How strongly is ¹³⁸Ba²⁺–²⁰Ne bound?

Let ρ = r/(2.9 Å) > 0 be the scaled separation in ¹³⁸Ba²⁺–²⁰Ne, and u = 1/ρ. At rotational quantum number J, in cm⁻¹,

H = −B d²/dρ² + BJ(J + 1)u² + V, B = 0.1148, V = −960u⁴ − 1830u⁶ + 990u⁸ + 680u¹⁰.

B belongs to the reduced mass 17.46 daltons. V was fitted to counterpoise-corrected CCSD(T) energies in a diffuse triple-zeta basis from 2.5 to 6.4 Å (rms error 2% of the depth), so its coefficients are not the true long-range constants. The rounded numbers define H, whose continuum starts at 0.

Bound the lowest energy E at J = 0, and find the highest J at which H has a negative eigenvalue. All claims are about this model, not about experiment.

Bounds, including the tabulated min U and any figure marked "at least" or "at most", are rounded outwards (lower ones down, upper ones up). The percentages below come from the printed numbers.

V is lowest at u = 1.0020 (r = 2.894 Å), so E ≥ −1120.10. The harmonic quantum there is 109.0. For any W(u), H = B(−d/dρ + W)(d/dρ + W) + U at J = 0, with U = V − 0.1148(W² + u² dW/du), so E ≥ min U. The wall 680u¹⁰ keeps U bounded below only if W has degree at most 5, with a top coefficient of at most 77.0 in size. With a constant and one power, the bounds and their slack (the distance to the best upper bound below, −1066.39007) are:

W | min U | slack/zero-point energy (53.7)
98 − 100u | −1110 | 81%
97 − 98u² | −1098 | 59%
97 − 98u³ | −1087 | 38%
96.7 − 98u⁴ | −1075.2 | 16%
76 − 76.9u⁵ | −1076.2 | 18%

The best of these has U ≈ −1073.482 + 1215.827u⁴ + 45.002u⁵ − 1830.000u⁶ − 112.539u⁸ + 680.000u¹⁰, with minima −1073.48 at u = 0 and −1075.19 at u = 1. Each row below adds the power for which the search found the highest bound (the time is for its last solution alone):

added | W | min U | slack | time
u³ | 83.833 + 127.529u³ − 213.344u⁴ | −1066.420 | 0.056% | 200 ms
u⁵ | 95.32128 + 11.848708u³ − 39.304206u⁴ − 69.849498u⁵ | −1066.39060 | 0.00099% | 400 ms

From above, ρ^470 exp(−467ρ) has ⟨uⁿ⟩ = 934ⁿ(940 − n)!/940!. Its kinetic energy is 26.663 and ⟨V⟩ = −941.722 − 1789.407 + 969.077 + 669.207, so E ≤ −1066.18. With the same exponential, Ritz's method gives −1066.3886 with ρ^469 to ρ^472 and −1066.39007 with ρ^467 to ρ^476. The dissociation energy of ¹³⁸Ba²⁺–²⁰Ne thus lies in [1066.39007, 1066.39060] cm⁻¹, at least 95.2% of the well's depth. The harmonic level, min V plus half the quantum or −1065.6, is too high by at least 0.79.

Rotation unbinds the pair once 0.1148J(J + 1) + U/u² ≥ 0 everywhere. With W = 0, V/u² ≥ −1179.55, which rules out J ≥ 101. With W = 98.1u − 120.6u⁴,

U/u² ≈ −1116.052 − 960.000u² + 2771.745u³ − 1830.000u⁴ − 679.693u⁶ + 680.000u⁸ ≥ −1145.306,

and 0.1148·100·101 = 1159.48 rules out J ≥ 100. At J = 99, 60 powers of ρ give an energy of at most −4.83. So the last bound rotational level of ¹³⁸Ba²⁺–²⁰Ne has J = 99.

Gaps and ratios use the printed bounds unless stated. Intermediate decimals and uncertified values are each rounded from full precision. The final lower bound is that of the W with 4 adjustable terms.